Ground state of 6 logarithmic charges on the interval (−1, 3) beside 3 fixed charges

6 classical unit charges move on the interval (−1, 3), with the pair energy −ln|x − x′|. Each also has the energy U(x) = −(1/2) ln|x + 1| − 3 ln|x| − (3/2) ln|x − 3|, from a charge 1/2 fixed at −1, a charge 3 fixed at 0 and a charge 3/2 fixed at 3. Find the lowest energy E₀, and how many charges lie on each side of 0.

Bounds, including the cost of any other n, are rounded outwards (lower ones down, upper ones up). Gaps come from the printed bounds.

With the order fixed, and the number n of charges left of 0, every term is convex, so the energy lies above its tangent plane and a stationary point is that sector's minimum. Following Stieltjes, let y = Π(x − x_i). The force on x_i from the other mobile charges is y″/(2y′), and must equal U′ = −(1/2)/(x + 1) − 3/x − (3/2)/(x − 3). So (x³ − 2x² − 3x)y″ + (10x² − 12x − 18)y′ vanishes at all 6 zeros of y, and is a multiple of y. The leading power fixes the factor as 90x + λ, with λ still free.

Moving 90xy to the left leaves a tridiagonal eigenvalue problem for λ:
1 ↦ −90x
x ↦ −80x² − 12x − 18
x² ↦ −68x³ − 28x² − 42x
x³ ↦ −54x⁴ − 48x³ − 72x²
x⁴ ↦ −38x⁵ − 72x⁴ − 108x³
x⁵ ↦ −20x⁶ − 100x⁵ − 150x⁴
x⁶ ↦ −132x⁶ − 198x⁵
The leading minors of λ minus this matrix, by the three-term recursion, are
λ
λ² + 12λ − 1620
λ³ + 40λ² − 4644λ − 45360
λ⁴ + 88λ³ − 7620λ² − 327024λ + 5754240
λ⁵ + 160λ⁴ − 7116λ³ − 1108944λ² + 9292320λ + 678844800
λ⁶ + 260λ⁵ + 3184λ⁴ − 2322144λ³ − 58168080λ² + 3472113600λ + 35085312000
λ⁷ + 392λ⁶ + 33544λ⁵ − 2535456λ⁴ − 336511728λ³ + 185345280λ² + 456606720000λ + 1943035776000

The last has 7 real roots. Each gives a y with a different n, as isolating its zeros in interval arithmetic shows, so every sector is covered. Σx and E use the unrounded zeros.
λ | Σx | zeros | n | E, at least
−210.582 | −3.929 | −0.982, −0.905, −0.777, −0.61, −0.422, −0.234 | 6 | 20.8801
−150.454 | −0.923 | −0.977, −0.883, −0.726, −0.524, −0.301, 2.489 | 5 | 5.5358
−96.591 | 1.77 | −0.971, −0.852, −0.653, −0.399, 2.013, 2.633 | 4 | −5.1821
−48.335 | 4.183 | −0.962, −0.804, −0.537, 1.559, 2.224, 2.704 | 3 | −11.7679
−4.32 | 6.384 | −0.946, −0.717, 1.156, 1.801, 2.343, 2.747 | 2 | −14.531770
37.758 | 8.488 | −0.911, 0.832, 1.41, 1.955, 2.424, 2.778 | 1 | −13.5585
80.525 | 10.626 | 0.596, 1.082, 1.588, 2.07, 2.487, 2.803 | 0 | −8.5696
Each sector attains its E, so −14.531770 ≤ E₀ ≤ −14.531769, with n = 2. Any other n costs at least 0.97 more. For n = 2, y ≈ x⁶ − 6.384x⁵ + 10.86x⁴ + 4.118x³ − 19.90x² + 2.184x + 9.100.

Cluster bounds, for comparison. Averaging over all subsets of m charges, E is 30/(m(m − 1)) times the mean energy of a subset in the weaker field tU, with t = (m − 1)/5. The same equation gives a subset's minimum. The last column is the gap per pair, relative to the unit coupling.
m | t | best positions | minimum | factor | lower bound | gap
2 | 1/5 | −0.904, 2.472 | −1.80629 | 15 | −27.095 | 84%
3 | 2/5 | −0.908, 1.511, 2.642 | −4.22456 | 5 | −21.123 | 44%
4 | 3/5 | −0.909, 1.133, 2.04, 2.713 | −7.04303 | 5/2 | −17.608 | 21%
5 | 4/5 | −0.91, 0.944, 1.656, 2.286, 2.753 | −10.16895 | 3/2 | −15.254 | 4.8%